Completing the square for a linear-plus-quartic potential in three dimensions

(a) A particle in three dimensions has H = −∇² + V with V = r⁴ + 2r (ħ²/2m = 1). E₀ is its lowest energy with angular momentum ℓ = 1. Bound E₀ from below by factorizing H, and from above by a trial state.
(b) As in (a), with V = r⁴ + 9r.

Bounds are rounded outwards (lower ones down, upper ones up). Gaps, and the percentages by which bounds miss, come from the rounded numbers as printed.

(a) Writing ψ = rYf(r), with Y a spherical harmonic, makes f a radial function in 5 dimensions, with ∇²f = f″ + 4f′/r and weight r⁴.

For real W(r), integrating ‖f′ + Wf‖² by parts gives H = A†A + U, with A = d/dr + W and U = V + div W − W², where div W = W′ + 4W/r (it is enough to treat f that vanish near r = 0). As A†A ≥ 0, E₀ ≥ inf U, and a number lies under U if the difference can be written with no negative term.

With W = ar, U = r⁴ − a²r² + 2r + 5a, and inf U is largest near a = 1.88. For W = 11r/6,
  div W = 55/6 and W² = 121r²/36
  U = r⁴ − 121r²/36 + 2r + 55/6
  U − 87/10 = r⁴ − 121r²/36 + 2r + 7/15 = r(r − 9/8)²(r + 9/4) + (251/576)(r − 1)² + 55r/2304 + 89/2880 ≥ 0
so E₀ ≥ 87/10 = 8.7.

With W = br² + a, U = (1 − b²)r⁴ − 2abr² + (6b + 2)r − a² + 4a/r, and inf U is largest near a = 1.00 and b = 0.982. For W = 29r²/30 + 31/30,
  div W = 29r/5 + 62/(15r) and W² = 841r⁴/900 + 899r²/450 + 961/900
  U = 59r⁴/900 − 899r²/450 + 39r/5 − 961/900 + 62/(15r)
  r(U − 223/25) = 59r⁵/900 − 899r³/450 + 39r²/5 − 8989r/900 + 62/15 = (r − 1)²[(r − 3)²(59r/900 + 301/675) + 53r²/675 + 64r/225] + (4/75)(r − 3/2)² ≥ 0
so E₀ ≥ 223/25 = 8.92.

Upper bound. The mean energy of any trial state is at least E₀. The state f = e^(−a²r²/2) has ⟨rⁿ⁺²⟩/⟨rⁿ⟩ = (n + 5)/(2a²) and ⟨r⟩ = 8/(3√π·a), and kinetic energy 5a²/2. So ⟨H⟩ = 5a²/2 + 35/(4a⁴) + 16/(3√π·a), which has a minimum near a = 1.44, and a = 17/12 gives E₀ ≤ 1445/288 + 181440/83521 + 64/(17√π) < 9.314.

So 8.920 ≤ E₀ ≤ 9.314, a gap of 4.2% of the height above the bottom of the well. Numerically (uncertified) E₀ ≈ 9.2729. On the same scale the lower bounds 8.700 and 8.920 miss it by 6.2% and 3.8%, and the upper by 0.44%. In the numerical state, and for the last W, ⟨A†A⟩ makes up 7% of E₀ − 223/25 and ⟨U − 223/25⟩ the other 93%.

(b) With W = ar, U = r⁴ − a²r² + 9r + 5a, and inf U is largest near a = 2.86. For W = 17r/6,
  div W = 85/6 and W² = 289r²/36
  U = r⁴ − 289r²/36 + 9r + 85/6
  U − 85/6 = r⁴ − 289r²/36 + 9r = r²(r − 3/2)² + 3r(r − 185/108)² + 767r/3888 ≥ 0
so E₀ ≥ 85/6 > 14.166.

Upper bound. The state f = e^(−a²r²/2) has ⟨rⁿ⁺²⟩/⟨rⁿ⟩ = (n + 5)/(2a²) and ⟨r⟩ = 8/(3√π·a), and kinetic energy 5a²/2. So ⟨H⟩ = 5a²/2 + 35/(4a⁴) + 24/(√π·a), which has a minimum near a = 1.63, and a = 5/3 gives E₀ ≤ 125/18 + 567/500 + 72/(5√π) < 16.203.

So 14.166 ≤ E₀ ≤ 16.203, a gap of 13% of the height above the bottom of the well. Numerically (uncertified) E₀ ≈ 16.1869. On the same scale the lower bound misses it by 12%, and the upper by 0.099%. In the numerical state, ⟨A†A⟩ makes up 2% of E₀ − 85/6 and ⟨U − 85/6⟩ the other 98%.